Stacking of close-packed layers, with J₁, J₂, J₃, J₄, J₅ and K

An infinite stack of close-packed layers has each layer in position A, B or C, unlike the one below. Let σᵢ = +1 if the step to layer i is A→B, B→C or C→A, and −1 otherwise. The energy is the sum over i of w = −J₁σᵢ₋₁σᵢ − J₂σᵢ₋₂σᵢ − J₃σᵢ₋₃σᵢ − J₄σᵢ₋₄σᵢ − J₅σᵢ₋₅σᵢ − Kσᵢ₋₃σᵢ₋₂σᵢ₋₁σᵢ. Bound the least energy per layer, E₀, over all sequences, for (J₁, J₂, J₃, J₄, J₅, K) = (2, −4, −2, −3, −2, −2), (2, 1, 1, −2, −1, −1) and (−3, −1, 2, −1, 2, −1).

Call a layer h if its two neighbours have the same position, and c otherwise. Then σ changes sign exactly at the h layers, so the letters fix every term. A sequence is a walk v → v′ on 16 states, the last four symbols, and w(x) is the cost of appending x. For any function u, u(v′) − u(v) telescopes, so E₀ ≥ min [w + u(v′) − u(v)] over all steps. Any cycle's mean cost is an upper bound, and the best u reaches the minimum mean cycle.

For (2, −4, −2, −3, −2, −2), no step is cheaper than appending h to cccc, so E₀ ≥ 2 − 4 − 2 − 3 − 2 − 2 = −11. Howard's policy iteration chooses one step p from each state, at first the cheapest. It keeps the best cycle, reroutes the states that miss it, and solves u(v) = w − (cycle mean) + u(v′) along p. The next round takes the steps of least w + u(v′). The table gives each round's p, after rerouting, and its u.

v | w(c) | w(h) | p₁ | u₁ | p₂ | u₂
cccc | 11 | −11 | h | −12 | h | −5
ccch | −11 | 11 | c | −6 | c | 0
cchc | −7 | 7 | c | 0 | c | 5
cchh | −1 | 1 | c | 10 | h | 12
chcc | 1 | −1 | h | 2 | c | 6
chch | −1 | 1 | c | 8 | c | 14
chhc | 3 | −3 | h | 6 | h | 13
chhh | −11 | 11 | c | −4 | c | 5
hccc | 7 | −7 | h | −8 | h | −1
hcch | −7 | 7 | c | −2 | c | 4
hchc | −3 | 3 | c | 4 | c | 9
hchh | −5 | 5 | c | 6 | c | 14
hhcc | 5 | −5 | h | −2 | h | 5
hhch | −5 | 5 | c | 4 | c | 10
hhhc | −1 | 1 | c | 2 | c | 10
hhhh | −7 | 7 | c | 0 | c | 9

Gaps are relative to the full range of the energy per layer, from the minimum to the maximum mean cycle, 17.
Round 1: repeating (chc) = 6H gives E₀ ≤ −5. The worst step, cchh → chhh, gives E₀ ≥ 1 − 4 − 10 = −13, a gap of 47%.
Round 2: repeating (ccch) = 8H gives E₀ ≤ −6. Take u = u₂. Then no excess Δ = w + u(v′) − u(v) + 6 is negative:

v | u | Δ(c) | Δ(h)
cccc | −5 | 17 | 0
ccch | 0 | 0 | 29
cchc | 5 | 0 | 22
cchh | 12 | 6 | 0
chcc | 6 | 0 | 3
chch | 14 | 0 | 7
chhc | 13 | 1 | 0
chhh | 5 | 0 | 21
hccc | −1 | 9 | 0
hcch | 4 | 0 | 21
hchc | 9 | 0 | 14
hchh | 14 | 0 | 2
hhcc | 5 | 5 | 0
hhch | 10 | 0 | 15
hhhc | 10 | 0 | 7
hhhh | 9 | 0 | 13

Δ vanishes along ccch → cchc → chcc → hccc → ccch, which repeats (ccch), the polytype 8H with layers ABCABACB, so E₀ = (J₃ + 2J₄ + J₅ − J₁)/2 = −6. No other cycle ties. A cheapest fault, …(ccch) cchccch (ccch)…, pays 3 on chcc → hcch. Now vary J₂ alone. As E₀ is concave, certificates at the crossings and limits (not shown) prove the whole table.

a ground state | E₀ | range
(ch) = 4H | 5 + J₂ | J₂ ≤ −13
(cch) = 6H | (J₂ − 11)/3 | −13 ≤ J₂ ≤ −7
(ccch) = 8H | −6 | −7 ≤ J₂ ≤ 5
(cccch) = 10H | (−25 − J₂)/5 | 5 ≤ J₂ ≤ 10
(h) = 2H | 3 − J₂ | J₂ ≥ 10

For (2, 1, 1, −2, −1, −1), no step is cheaper than appending c to cchc, so E₀ ≥ −2 − 1 + 1 − 2 − 1 − 1 = −6.

v | w(c) | w(h) | p₁ | u₁ | p₂ | u₂ | p₃ | u₃ | p₄ | u₄
cccc | 0 | 0 | c | 0 | h | 3 | h | 0 | h | 0
ccch | −2 | 2 | c | −16 | c | 0 | c | −16/5 | c | −16/5
cchc | −6 | 6 | c | −14 | c | −1 | c | −22/5 | c | −22/5
cchh | 0 | 0 | c | −6 | h | 10 | h | 2 | h | 2
chcc | −6 | 6 | c | −8 | c | 2 | c | −8/5 | c | −8/5
chch | 4 | −4 | h | −12 | h | 11 | c | 24/5 | h | 16/5
chhc | 0 | 0 | c | −6 | h | 16 | c | 18/5 | c | 18/5
chhh | −6 | 6 | c | −14 | c | 7 | c | −6/5 | c | −6/5
hccc | −2 | 2 | c | −2 | h | 5 | c | 6/5 | c | 6/5
hcch | 0 | 0 | c | −14 | c | 2 | c | −6/5 | c | −6/5
hchc | −4 | 4 | c | −12 | c | 1 | c | −12/5 | c | −12/5
hchh | −2 | 2 | c | −8 | h | 12 | h | 4 | h | 4
hhcc | −4 | 4 | c | −6 | h | 9 | c | 2/5 | c | 2/5
hhch | 2 | −2 | h | −10 | h | 13 | c | 14/5 | c | 14/5
hhhc | −2 | 2 | c | −8 | c | 10 | c | 8/5 | c | 8/5
hhhh | −4 | 4 | c | −12 | c | 9 | c | 4/5 | c | 4/5

Gaps are relative to the full range, 36/5.
Round 1: repeating (c) = 3C gives E₀ ≤ 0. The worst step, cccc → ccch, gives E₀ ≥ −16, a gap of 222%.
Round 2: repeating (ccch) = 8H gives E₀ ≤ −3. The worst step, hhch → hchc, gives E₀ ≥ 2 + 1 − 13 = −10, a gap of 97%.
Round 3: repeating (hcccc) = 10H gives E₀ ≤ −16/5. The worst step, chch → hchh, gives E₀ ≥ −4 + 4 − 24/5 = −24/5, a gap of 22%.
Round 4: repeating (hcccc) = 10H gives E₀ ≤ −16/5. Take u = u₄. Then no excess Δ = w + u(v′) − u(v) + 16/5 is negative:

v | u | Δ(c) | Δ(h)
cccc | 0 | 16/5 | 0
ccch | −16/5 | 0 | 52/5
cchc | −22/5 | 0 | 84/5
cchh | 2 | 24/5 | 0
chcc | −8/5 | 0 | 48/5
chch | 16/5 | 8/5 | 0
chhc | 18/5 | 0 | 12/5
chhh | −6/5 | 0 | 56/5
hccc | 6/5 | 0 | 4/5
hcch | −6/5 | 0 | 32/5
hchc | −12/5 | 0 | 64/5
hchh | 4 | 4/5 | 0
hhcc | 2/5 | 0 | 28/5
hhch | 14/5 | 0 | 12/5
hhhc | 8/5 | 0 | 32/5
hhhh | 4/5 | 0 | 36/5

Δ vanishes along ccch → cchc → chcc → hccc → cccc → ccch, which repeats (cccch), the polytype 10H with layers ABCABCBACB, so E₀ = (J₃ + 3J₄ + 5J₅ − 3J₁ − J₂ − K)/5 = −16/5. No other cycle ties. A cheapest fault, …(cccch) ccch (cccch)…, pays 4/5 on hccc → ccch. Now vary K alone.

a ground state | E₀ | range
(cchh) = 12R | 2 + K | K ≤ −11/2
(cchhh) = 10H | (3K − 1)/5 | −11/2 ≤ K ≤ −14/3
(ccch) = 8H | −3 | −14/3 ≤ K ≤ −2
(cccch) = 10H | (−17 − K)/5 | −2 ≤ K ≤ 3
(c) = 3C | −1 − K | K ≥ 3

For (−3, −1, 2, −1, 2, −1), no step is cheaper than appending h to hhch, so E₀ ≥ −3 + 1 − 2 − 1 − 2 − 1 = −8.

v | w(c) | w(h) | p₁ | u₁
cccc | 2 | −2 | h | 3
ccch | 6 | −6 | h | 1/2
cchc | 6 | −6 | h | 3/2
cchh | −2 | 2 | c | 2
chcc | 4 | −4 | h | 5
chch | 4 | −4 | h | 3
chhc | 4 | −4 | h | −1/2
chhh | 0 | 0 | c | 0
hccc | 6 | −6 | h | −1
hcch | 2 | −2 | h | 9/2
hchc | 2 | −2 | h | 11/2
hchh | 2 | −2 | h | 5/2
hhcc | 0 | 0 | c | 7/2
hhch | 8 | −8 | h | −1
hhhc | 8 | −8 | h | −9/2
hhhh | −4 | 4 | c | −4

Round 1: repeating (chhh) = 8H gives E₀ ≤ −9/2. Take u = u₁. Then no excess Δ = w + u(v′) − u(v) + 9/2 is negative:

v | u | Δ(c) | Δ(h)
cccc | 3 | 13/2 | 0
ccch | 1/2 | 23/2 | 0
cchc | 3/2 | 14 | 0
cchh | 2 | 0 | 9/2
chcc | 5 | 5/2 | 0
chch | 3 | 11 | 0
chhc | −1/2 | 25/2 | 0
chhh | 0 | 0 | 1/2
hccc | −1 | 29/2 | 0
hcch | 9/2 | 7/2 | 0
hchc | 11/2 | 6 | 0
hchh | 5/2 | 7/2 | 0
hhcc | 7/2 | 0 | 11/2
hhch | −1 | 19 | 0
hhhc | −9/2 | 41/2 | 0
hhhh | −4 | 0 | 17/2

Δ vanishes along chhh → hhhc → hhch → hchh → chhh, which repeats (chhh), the polytype 8H with layers ABCBCBAB, so E₀ = (J₁ − J₃ + 2J₄ − J₅)/2 = −9/2. No other cycle ties. A cheapest fault, …(chhh) hchhh (chhh)…, pays 1/2 on chhh → hhhh. Now vary J₂ alone.

a ground state | E₀ | range
(ch) = 4H | 2 + J₂ | J₂ ≤ −15/2
(chh) = 9R | (J₂ − 9)/3 | −15/2 ≤ J₂ ≤ −9/2
(chhh) = 8H | −9/2 | −9/2 ≤ J₂ ≤ −1/2
(chhhh) = 15R | (−23 − J₂)/5 | −1/2 ≤ J₂ ≤ 7
(c) = 3C | 1 − J₂ | J₂ ≥ 7